Three bosons in a double well, in one dimension

Three bosons (ħ = m = 1) move in the continuum on the whole line, in the potential v(x) = −6 exp(−(x + 1.5)²/0.5625) − 6 exp(−(x − 1.5)²/0.5625). They have the softened dipolar repulsion w(r) = 1/(r² + 0.5625)^(3/2). E is the lowest level, and E′ the second level.

Bounds, including those on v, orbital energies and Onsager's cost, are rounded outwards (lower ones down, upper ones up). Gaps come from the printed numbers.

Cutting the line at ±5 with Neumann conditions can only lower E, and v ≥ −0.001 outside. With one, two or three particles out there, their repulsion dropped and the rest bounded as below, the energy is at least −8.011 − 0.001 = −8.012, −4.035 − 2 × 0.001 = −4.037 or −3 × 0.001 = −0.003. So a lower bound for |x| < 5 holds on the whole line, up to −8.012.

Inside the cuts, orbitals 1 to 7 have energies of at least −4.035, −4.019, −1.042, −0.772, 0.105, 0.179, 0.686. Dropping w gives E ≥ −3 × 4.035 = −12.105.

Onsager: w is positive definite, so the three particles with countercharges 1.1 and 1.1 at −1.5 and 1.5 have energy ≥ 0, self-terms included. In place of their repulsion, v gains 1.1w(|x + 1.5|) + 1.1w(|x − 1.5|), at a cost of ½(3 + 1.1² + 1.1²)w(0) + 1.21w(3) ≤ 6.465. The new levels inside the cuts give E ≥ −3 × 2.042 − 6.465 = −12.591, worse than dropping w.

A preliminary trial state gives E ≤ −10.49. Bazley's inequality w ≥ P[P(w + c)⁻¹P]⁻¹P − c holds for any projection P and shift c > 0. If P keeps the orbital products with energy under the cutoff −10.49 + 3c, all others stay at or above −10.49, and a finite matrix gives the bound. Projected singly, the pairs in the orbitals (1,1,1), even or odd under exchange, would trade means for harmonic means:
pair | number | ⟨w⟩ | 1/⟨1/(w + 0.3)⟩ − 0.3
(1,1) even | 3 | 0.810 | 0.259
First order is about −12.105 + 3 × 0.810 ≈ −9.675. The cutoff −9.59 keeps four states and gives −10.746. The best trial state's main configurations in the first eight orbitals have these uncertified weights.
orbitals | energy | in that matrix's lowest state | in the best trial state (hard-wall orbitals)
(1,1,1) | −3 × 4.035 = −12.105 | 0.7547 | 0.7448
(1,2,2) | −4.035 − 2 × 4.019 = −12.073 | 0.2453 | 0.2414
(2,2,5) | −2 × 4.019 + 0.105 = −7.933 | left out | 0.0034
(1,1,5) | −2 × 4.035 + 0.105 = −7.965 | left out | 0.0030
(2,3,4) | −4.019 − 1.042 − 0.772 = −5.833 | left out | 0.0016
(2,2,7) | −2 × 4.019 + 0.686 = −7.352 | left out | 0.0012
(1,1,7) | −2 × 4.035 + 0.686 = −7.384 | left out | 0.0011
all others | – | under 0.0005 | 0.0035

Rayleigh–Ritz with walls at ±5 gives upper bounds, and gaps are relative to w's effect, 1.60.
c | cutoff | Neumann states | lower | upper | gap | time
0.3 | −9.59 | 4 | −10.75 | −10.43 | 20% | 50 ms
0.7 | −8.39 | 10 | −10.67 | −10.43 | 15% | 50 ms
1.5 | −5.99 | 27 | −10.571 | −10.471 | 6.3% | 50 ms
3 | −1.49 | 102 | −10.515 | −10.495 | 1.3% | 70 ms
5 | 4.51 | 328 | −10.5042 | −10.4996 | 0.29% | 0.13 s
10 | 19.51 | 1203 | −10.50116 | −10.50084 | 0.020% | 1.3 s
So −10.50116 ≤ E ≤ −10.50084. Removing particles in turn leaves two particles in [−8.01090, −8.01089], costing 2.48994 to 2.49027, then one particle in [−4.03417, −4.03415], costing 3.97672 to 3.97675.

The same method encloses the other state.
state | bound without w (inside the cuts) | main orbitals and weight | lower | upper | minus E
second level | −12.089 | (2,2,2), 74% | −10.44424 | −10.44389 | [0.05660, 0.05727]

Other repulsions give:
w | E | E′ − E
0.1/(r² + 0.5625)^(3/2) | [−11.92963, −11.92959] | [0.03348, 0.03357]
0.25/(r² + 0.5625)^(3/2) | [−11.68338, −11.68320] | [0.03643, 0.03679]
0.5/(r² + 0.5625)^(3/2) | [−11.28018, −11.27965] | [0.04181, 0.04290]
1.5/(r² + 0.5625)^(3/2) | [−9.7665, −9.7647] | [0.0745, 0.0783]